Weighted clusters for the mixed-spin (1/2, 1) XXZ model on a modulated square lattice, J = (1, 0.8), Δ = 0.5

Spins 1/2 (A and B sites) and 1 (C sites) sit on an infinite square lattice with a periodic pattern of couplings. Its 2D cell has four sites (A, B1, B2, C), and B1(0,−1) is B1 shifted by (0,−1) cells. Each cell's eight bonds form two symmetry classes:
class 1, J₁ = 1: A–B1, A–B1(0,−1), A–B2, A–B2(1,0) (making a connected net)
class 2, J₂ = 0.8: B1–C, B1–C(1,0), B2–C, B2–C(0,−1) (making a connected net)
H = Σ J (SˣᵢSˣⱼ + SʸᵢSʸⱼ + Δ SᶻᵢSᶻⱼ) counts each bond once, with Δ = 0.5 and ħ = 1. Bound the ground-state energy per site, e.

Bounds are rounded outwards (lower ones down, upper ones up), and the levels in the term-by-term sum down. Unless stated otherwise, gaps and percentages come from the printed numbers.

Let t₁, t₂ be the means of ⟨SˣSˣ + SʸSʸ⟩ over each class and z₁, z₂ those of ⟨SᶻSᶻ⟩ over each class. Then e = t₁ + 0.8 t₂ + 0.5 z₁ + 0.4 z₂. One bond splits by its total Sᶻ, with levels −0.625, 0.375, 0.125 in class 1; −0.1 ± √0.33, 0.2 in class 2. Term by term, e ≥ −0.625 − 0.6745 = −1.2995.

Any state bounds e from above. These repeat a unit along the given cell vectors, perhaps with commuting or disjoint gates on top, so that interval arithmetic can evaluate them on the infinite lattice.
optimized unit | repeated by | e ≤
four unentangled spins | (1,0) (0,1) | −0.65 + 10⁻⁶
four spins with 8 commuting gates exp(−iθSᶻSᶻ), one a bond, in local axes | (1,0) (0,1) | −0.7355
two 12-site clusters | (2,0) (1,−3) | −0.7171
two 12-site clusters joined by five 4-site and one 2-site gate | (2,0) (0,3) | −0.7414

For Anderson's cluster bound, spread one cell's total couplings, 4 for t₁, 3.2 for t₂, 2 for z₁ and 1.6 for z₂, over the matching terms in a cluster, to make an operator W. Averaged over its symmetry copies, ⟨W⟩ = 4e in the ground state, so e ≥ λ/4 for its lowest eigenvalue λ. The weights can be tuned, and other terms added with weights that cancel over equivalent places, since neither changes that average. These are five of 38 clusters tried with tuned weights, each the best trade-off of bound and simplicity in its size range, except III, picked as a weaker contrast:
I, B1 with its four neighbours: B1, A, A(0,1), C, C(1,0)
II, B1 with its four neighbours and two further sites: B1, A, A(0,1), C, C(1,0), B2, B2(1,0)
III, C with its four neighbours and four further sites: C, B1, B2, B1(−1,0), B2(0,1), A, A(−1,0), A(0,1), A(−1,1)
IV, a square with six of its eight neighbours: A, B1, C, B2, B1(0,−1), B2(1,0), C(1,0), C(0,−1), A(−1,0), A(0,1)
V, a square with its eight neighbours: A, B1, C, B2, A(−1,0), A(0,1), B1(−1,0), B2(0,1), B1(0,−1), B2(1,0), C(1,0), C(0,−1)

The table has certified lower bounds on e, with the number of free weights in brackets. The gap is from a row's best bound to the best trial state's energy, relative to that energy's magnitude, 0.7414.
cluster | sites | bonds by class | equal weights | tuned weights | added one- and two-site terms | added three-site terms | gap | seconds
I | 5 | 2+2 | −0.8085 | none free | none free | none free | 9.1% | <0.1
II | 7 | 4+4 | −0.8414 | −0.7983 (6) | −0.7983 (8) | −0.7982 (14) | 7.7% | 0.3
III | 9 | 8+4 | −0.8296 | none free | none free | none free | 12% | 0.2
IV | 10 | 6+6 | −0.8129 | −0.7829 (8) | −0.7774 (25) | −0.7772 (75) | 4.8% | 7
V | 12 | 8+8 | −0.8215 | −0.7746 (12) | −0.7696 (39) | not run | 3.8% | 24
On V, tuned weights close 59% of the gap from −0.8215 and added one- and two-site terms 6.2%. The 7 sites of II beat the 9 of III by 0.0314.

Number the sites of V from 1 to 12. Each row's terms share its weight evenly.
for | terms | equal weight | mean in a ground state of that W | tuned weight
t₁ | 1–2, 1–4 | 1 | −0.254 | 2.4
t₁ | 1–9, 1–10 | 1 | −0.268 | 0.7
t₁ | 2–6, 4–5 | 1 | −0.270 | 1.1
t₁ | 5–7, 6–8 | 1 | −0.351 | −0.2
t₂ | 2–3, 3–4 | 0.8 | −0.504 | 1.9
t₂ | 2–11, 4–12 | 0.8 | −0.536 | 1.2
t₂ | 3–7, 3–8 | 0.8 | −0.544 | 0.3
t₂ | 9–12, 10–11 | 0.8 | −0.643 | −0.2
z₁ | 1–2, 1–4 | 0.5 | −0.049 | 0.4
z₁ | 1–9, 1–10 | 0.5 | −0.068 | 0.2
z₁ | 2–6, 4–5 | 0.5 | −0.062 | 1
z₁ | 5–7, 6–8 | 0.5 | −0.122 | 0.4
z₂ | 2–3, 3–4 | 0.4 | −0.088 | 0.3
z₂ | 2–11, 4–12 | 0.4 | −0.108 | 0.6
z₂ | 3–7, 3–8 | 0.4 | −0.133 | 0.3
z₂ | 9–12, 10–11 | 0.4 | −0.195 | 0.4
Equal weights let t₂ be −0.643 on 9–12 but −0.504 on the equivalent 2–3. Tuning gives these two terms the weights −0.10 and 0.95, and both means become −0.543 in a mixture of the tuned W's lowest states. For total Sᶻ = 1/2, 3/2, 5/2, 7/2, 9/2, W's lowest levels are −3.0990, −3.0407, −2.9225, −2.7331, −2.4433, and no other sector goes below the least of them. With these rounded weights, interval Cholesky factorization proves W ≥ −3.0990, so e ≥ −0.7748. The table's −0.7746 comes from a separate certificate, with the weights tuned to seven decimals.

That optimum still tells apart operators that the lattice makes equivalent. Added terms equalize the sets (a), (b) and (c) in turn, each the best of up to four tried, using ten of the 27 further free weights.
set | added terms | mean just before its turn | weight
(a) | SˣSˣ + SʸSʸ on 2–12, 4–11 | −0.436 | 0.35
(a) | SˣSˣ + SʸSʸ on 3–9, 3–10 | −0.457 | −0.08
(a) | SˣSˣ + SʸSʸ on 7–12, 8–11 | −0.509 | −0.15
(a) | SˣSˣ + SʸSʸ on 9–11, 10–12 | −0.509 | −0.12
(b) | Sᶻ₁Sᶻ₇, Sᶻ₁Sᶻ₈ | −0.008 | −0.1
(b) | Sᶻ₂Sᶻ₅, Sᶻ₄Sᶻ₆ | −0.0003 | 0.28
(b) | Sᶻ₅Sᶻ₈, Sᶻ₆Sᶻ₇ | −0.031 | −0.11
(b) | Sᶻ₅Sᶻ₉, Sᶻ₆Sᶻ₁₀ | −0.036 | −0.07
(c) | SˣSˣ + SʸSʸ on 2–4 | 0.227 | −0.03
(c) | SˣSˣ + SʸSʸ on 2–8, 4–7 | 0.221 | −0.07
(c) | SˣSˣ + SʸSʸ on 2–10, 4–9 | 0.221 | −0.17
(c) | SˣSˣ + SʸSʸ on 7–8 | 0.256 | 0.12
(c) | SˣSˣ + SʸSʸ on 9–10 | 0.256 | 0.15
The 16 earlier weights are now 2.24, 1.13, 0.91, −0.28, 1.91, 0.88, 0.56, −0.15, 0.64, −0.22, 1.19, 0.39, 0.38, 1.01, 0, 0.21. With this rounding, W ≥ −3.0850, so e ≥ −0.7713, a gain of 0.0035. With unrounded weights, the three steps bring 53%, 20% and 27% of the gain. The table's −0.7696 comes from a separate certificate, with all 39 free weights tuned to seven decimals.

The best lower bound is the table's entry for V with added one- and two-site terms, whose certificate isn't printed. So −0.7696 ≤ e ≤ −0.7414, which is 0.0914 to 0.1196 below the unentangled state's −0.65. Quantum Monte Carlo on 1024 sites at temperature 1/20 gives an uncertified −0.7481 ± 0.0003, 76% of the way from the lower bound to the upper.
uncertified mean | optimum of cluster V | best trial state | difference × coefficient in e
t₁ | −0.2745 | −0.2633 | 0.0112
t₂ | −0.5439 | −0.5269 | 0.0136
z₁ | −0.0498 | −0.0446 | 0.0026
z₂ | −0.0878 | −0.0857 | 0.0008
The last column adds up to 0.0282, which is cluster V's gap.

Retuning cluster IV, without added terms, at other values of Δ gives these bounds, beside its uncertified means:
Δ | e ≥ | t₁ | t₂ | z₁ | z₂
−0.1 | −0.7172 | −0.28 | −0.56 | −0.04 | −0.08
0.1 | −0.7373 | −0.27 | −0.56 | −0.04 | −0.08
0.3 | −0.7592 | −0.27 | −0.56 | −0.04 | −0.09
0.7 | −0.8096 | −0.27 | −0.55 | −0.06 | −0.11
0.9 | −0.8398 | −0.27 | −0.54 | −0.06 | −0.12
1.3 | −0.9984 | −0.12 | −0.25 | −0.20 | −0.41
Used as a trial state at another Δ, the original ground state has energy e + (z₁ + 0.8 z₂)(Δ − 0.5), which can't be below that row's bound. Since e ≤ −0.7414, Δ = 0.9 gives z₁ + 0.8 z₂ ≥ (−0.8398 + 0.7414)/0.4 ≥ −0.246 and Δ = −0.1 gives z₁ + 0.8 z₂ ≤ (−0.7172 + 0.7414)/(−0.6) ≤ −0.040.